Handy–Bessis bounds for a superconducting island with Josephson energy −5 cos φ + 0.6 sin 2φ + 0.2 cos 3φ

A superconducting island has H = 4n² + V in units of its charging energy e²/2C, with V = −5 cos φ + 0.6 sin 2φ + 0.2 cos 3φ. The phase φ has period 2π, and n = −i d/dφ counts Cooper pairs, with no cut-off. V has a local minimum of −4.99 at φ ≈ −0.297; a local maximum of 4.99 at φ ≈ −2.85. Bound the lowest level, E₀.

Bounds, including derived ones, are rounded outwards (lower ones down, upper ones up). Widths come from the printed numbers.

The lowest state has no node, so cₜ = ∫ψ cos tφ dφ and sₜ = ∫ψ sin tφ dφ are the moments of a positive measure. For a test function h, (H − E)h = R with
  R = −4h″ + (−5 cos φ + 0.6 sin 2φ + 0.2 cos 3φ − E)h.
At E = E₀, ∫Rψ dφ = 0. Taking h = cos tφ and sin tφ gives
  0.1cₜ₊₃ − 2.5cₜ₊₁ + [4t² − E]cₜ − 2.5cₜ₋₁ + 0.1cₜ₋₃ + 0.3sₜ₊₂ − 0.3sₜ₋₂ = 0
  −0.3cₜ₊₂ + 0.3cₜ₋₂ + 0.1sₜ₊₃ − 2.5sₜ₊₁ + [4t² − E]sₜ − 2.5sₜ₋₁ + 0.1sₜ₋₃ = 0
With c₀ = 1, in terms of E, c₁, s₁, c₂, s₂ and s₃,
  c₃ = 5E + 25c₁ − 3s₂
  s₄ = 15E + 72c₁ − 40s₁ + 10Es₁ + 17s₂
  c₄ = 25 − 40c₁ + 10Ec₁ − 3s₁ + 24c₂ − 3s₃
  s₅ = 72 − 120c₁ + 30Ec₁ + 17s₁ + 72c₂ − 160s₂ + 10Es₂ + 16s₃
  c₅ = 80E + 433c₁ + 120s₁ − 30Es₁ − 160c₂ + 10Ec₂ − 126s₂

Their Toeplitz matrix must be positive. Where that fails, some h has R > 0, which the integral above forbids at E₀. At E = −4,
  h = 2 + cos φ
  h″ = −cos φ
  R = 5.5 − 2 cos φ + 0.3 sin φ − 2.4 cos 2φ + 1.2 sin 2φ + 0.4 cos 3φ + 0.3 sin 3φ + 0.1 cos 4φ
R is positive, with minimum 0.86 at φ ≈ −0.367. As h > 0 too, the local energy E + R/h exceeds E, and E₀ > −4 (Barta).
At E = −2.26,
  h = 26800 + 22000 cos φ − 1400 sin φ + 3000 cos 2φ − 1100 sin 2φ + cos 3φ − 300 sin 3φ
  h″ = −22000 cos φ + 1400 sin φ − 12000 cos 2φ + 4400 sin 2φ − 9 cos 3φ + 2700 sin 3φ
  R = 5238.1 − 3990 cos φ + 695.7 sin φ + 1977.5 cos 2φ + 384 sin 2φ − 1681.74 cos 3φ − 2128 sin 3φ + 2527.5 cos 4φ + 1510 sin 4φ + 390 cos 5φ − 109.7 sin 5φ + 0.1 cos 6φ − 30 sin 6φ
R is positive, with minimum 180 at φ ≈ 0.719. Also h > 0, so E₀ > −2.26.
At E = −2.06,
  h = −8300 − 7400 cos φ + 500 sin φ − 1000 cos 2φ + 400 sin 2φ − cos 3φ + 100 sin 3φ
  h″ = 7400 cos φ − 500 sin φ + 4000 cos 2φ − 1600 sin 2φ + 9 cos 3φ − 900 sin 3φ
  R = 1521.9 − 764 cos φ − 229.7 sin φ − 297.5 cos 2φ + 694 sin 2φ + 651.94 cos 3φ + 586 sin 3φ − 857.5 cos 4φ − 500 sin 4φ − 130 cos 5φ + 39.7 sin 5φ − 0.1 cos 6φ + 10 sin 6φ
R is positive, with minimum 71 at φ ≈ −0.0938. Here h < 0, so the local energy E + R/h is below E, and E₀ < −2.06.
The table has the best bounds found as more moments are used, each with an exactly checked h. Diagonalization guides the search for E. The interval's width is relative to the first excitation energy, E₁ − E₀ ≈ 5.60.

moments up to | matrix size | E₀ | width | seconds
harmonic 4 | 5 | [−3.5, 0.1] | 0.64 | 0.02
harmonic 6 | 7 | [−2.24, −2.08] | 0.029 | 0.03
harmonic 8 | 9 | [−2.1620, −2.1599] | 3.8×10⁻⁴ | 0.06
harmonic 10 | 11 | [−2.160983, −2.160955] | 5.0×10⁻⁶ | 0.06
harmonic 12 | 13 | [−2.16096888, −2.16096871] | 3.0×10⁻⁸ | 0.08

Perturbation theory about the free island multiplies its lowest state by 1 + h₁ + h₂ + …, with
  h₁ = (900 cos φ − 27 sin 2φ − 4 cos 3φ)/720
  h₂ = (−12290400 sin φ + 19350000 cos 2φ − 1350000 sin 3φ − 243225 cos 4φ + 5616 sin 5φ + 400 cos 6φ)/103680000
Its energy term vanishes at orders 3 and 5. Its partial sums, of the terms as rounded, compare with the best bounds on E₀ as follows.

order | energy term | sum | (sum − nearer bound)/(E₁ − E₀)
0 and 1 | 0 | 0 | 0.39
2 | −4517/1440 ≈ −3.137 | −3.137 | −0.17
4 | ≈ 2.143 | −0.994 | 0.21
6 | ≈ −3.077 | −4.071 | −0.34

Let E* be the lowest level for V = −5 cos φ + 0.6 sin 2φ + 0.1 cos 3φ. With test functions h,
  R = −4h″ + (−5 cos φ + 0.6 sin 2φ + 0.1 cos 3φ − E)h
  0.05cₜ₊₃ − 2.5cₜ₊₁ + [4t² − E]cₜ − 2.5cₜ₋₁ + 0.05cₜ₋₃ + 0.3sₜ₊₂ − 0.3sₜ₋₂ = 0
  −0.3cₜ₊₂ + 0.3cₜ₋₂ + 0.05sₜ₊₃ − 2.5sₜ₊₁ + [4t² − E]sₜ − 2.5sₜ₋₁ + 0.05sₜ₋₃ = 0
  c₃ = 10E + 50c₁ − 6s₂
  s₄ = 60E + 294c₁ − 80s₁ + 20Es₁ + 15s₂
  c₄ = 50 − 80c₁ + 20Ec₁ − 6s₁ + 49c₂ − 6s₃
At E = −2.23,
  h = 945 + 780 cos φ − 63 sin φ + 110 cos 2φ − 40 sin 2φ + cos 3φ − 10 sin 3φ
  h″ = −780 cos φ + 63 sin φ − 440 cos 2φ + 160 sin 2φ − 9 cos 3φ + 90 sin 3φ
  R = 145.4 − 157 cos φ − 56.79 sin φ + 91.8 cos 2φ + 23.45 sin 2φ − 123.37 cos 3φ − 48.3 sin 3φ + 48.5 cos 4φ + 54.85 sin 4φ + 8.5 cos 5φ − 1.7 sin 5φ + 0.05 cos 6φ − 0.5 sin 6φ
R is positive, with minimum 2.5 at φ ≈ 2.17. Also h > 0, so E* > −2.23.
At E = −2.1,
  h = −328 − 294 cos φ + 22 sin φ − 40 cos 2φ + 13 sin 2φ − cos 3φ + 4 sin 3φ
  h″ = 294 cos φ − 22 sin φ + 160 cos 2φ − 52 sin 2φ + 9 cos 3φ − 36 sin 3φ
  R = 50.05 − 47.6 cos φ + 13.15 sin φ − 1.2 cos 2φ − 27.6 sin 2φ + 22.5 cos 3φ + 31.7 sin 3φ − 16.1 cos 4φ − 20.9 sin 4φ − 3.2 cos 5φ + 0.35 sin 5φ − 0.05 cos 6φ + 0.2 sin 6φ
R is positive, with minimum 2.6 at φ ≈ 0.128. Here h < 0, so the local energy E + R/h is below E, and E* < −2.1.
Moments up to harmonic 12 put E* in [−2.16466197, −2.16466192], and E* − E₀ in [−0.00369326, −0.00369304].